Diffusion coefficient of a generalized exclusion process with up to 3 particles a site

Each site of an infinite chain holds 0 to 3 particles. Strings of adjacent sites change at these rates:
10 ⇌ 01: 3 both ways
11 ⇌ 02: 1 both ways
12 ⇌ 03: 1 both ways
20 ⇌ 11: 1 both ways
21 ⇌ 12: 4 both ways
22 ⇌ 13: 1 both ways
30 ⇌ 21: 1 both ways
31 ⇌ 22: 1 both ways
32 ⇌ 23: 1 both ways
In equilibrium the sites are independent, and 0, 1, 2, 3 have probabilities 1/4, 1/4, 1/4, 1/4. Particles are conserved, so there is no gap: if nothing else is conserved, hydrodynamics predicts that a wave of small wave number k relaxes at the rate Dk². Bound the Green–Kubo coefficient D.

Bounds are rounded outwards (lower ones down, upper ones up). Percentages come from the printed bounds, and the one after “at least” is rounded down.

The density is 3/2, and the particle number's variance per site is χ = 5/4. By the Varadhan–Spohn formula, Dχ is the infimum of ΣPc(d + δG)². The sum is over the forward moves, of probability P, rate c and particle displacement d, and δG is the change in any weighted count G of local patterns. G = 0 gives Dχ ≤ (1/16)(3) + (1/16) + (1/16) + (1/16) + (1/16)(4) + (1/16) + (1/16) + (1/16) + (1/16) = 7/8, so D ≤ 7/10.

Upper bounds. Let N count a pattern, with * for any site. Scaling one count optimally removes b²/A, where b = ΣPc·d·δG and A = ΣPc·δG². For G = N(12) − N(21), the flux Pc splits by (d, δG) as (1, −1): 21/128, (1, 0): 3/8, (1, 1): 33/128, (1, 2): 5/64. The distinct gains from a pattern of up to 2 sites that contains no 0, alone or less its mirror image:
G | b | A | D ≤
N(12) | 1/8 | 51/128 | 0.6687
N(23) | 1/16 | 3/16 | 0.6834
N(12) − N(21) | 1/4 | 47/64 | 0.6320
N(23) − N(32) | 1/8 | 13/32 | 0.6693
Together, N(12) − N(21), N(13) − N(31) and N(23) − N(32) have A = [[47,−20,21], [−20,31,−19], [21,−19,26]]/64 and b = (1/4, 0, 1/8). The weights −A⁻¹b = (−0.387, −130/291, −0.322) remove b·A⁻¹b, and give D ≤ 0.5905.

Lower bounds. Take other reversible rates a, of either sign, on the same moves, such that forward minus backward rates in a window equal h(window less its last site) − h(window less its first). Then ΣPa·δG = 0 for every G, and Cauchy–Schwarz gives Dχ ≥ (ΣPad)²/Σ(Pa²/c).
With each rule padded to 2 sites, take a = 4 for 10→01, 6 for 11→02, 9 for 12→03, 6 for 20→11, 11 for 21→12, 5 for 22→13, 9 for 30→21, 5 for 31→22, 3 for 32→23. Then h = 4[1] + 6[2] + 9[3], where brackets test a pattern. So Dχ ≥ (29/8)²/(3943/192), and D ≥ 0.5118.

Optimizing over all patterns, or all such rates, within a window:
sites | independent choices of a | D ≥ | D ≤ | seconds
2 | 3 | 0.5119 | 0.5905 | <0.01
3 | 3 | 0.5119 | 0.5830 | 0.07
4 | 24 | 0.5715 | 0.5819 | 1
5 | 78 | 0.5739 | – | 1

So 0.5739 ≤ D ≤ 0.5819, a width of 1.4% of the upper bound. The uncorrelated estimate G = 0 is too high by at least 20%. With the same rates at other densities (a on 4 sites, G on 3):
density | bound from G = 0 | D ≥ | D ≤
51/410 | 2.097 | 2.058 | 2.064
9/20 | 1.227 | 1.082 | 1.105
51/20 | 0.6781 | 0.6259 | 0.6282
1179/410 | 0.8259 | 0.8126 | 0.8131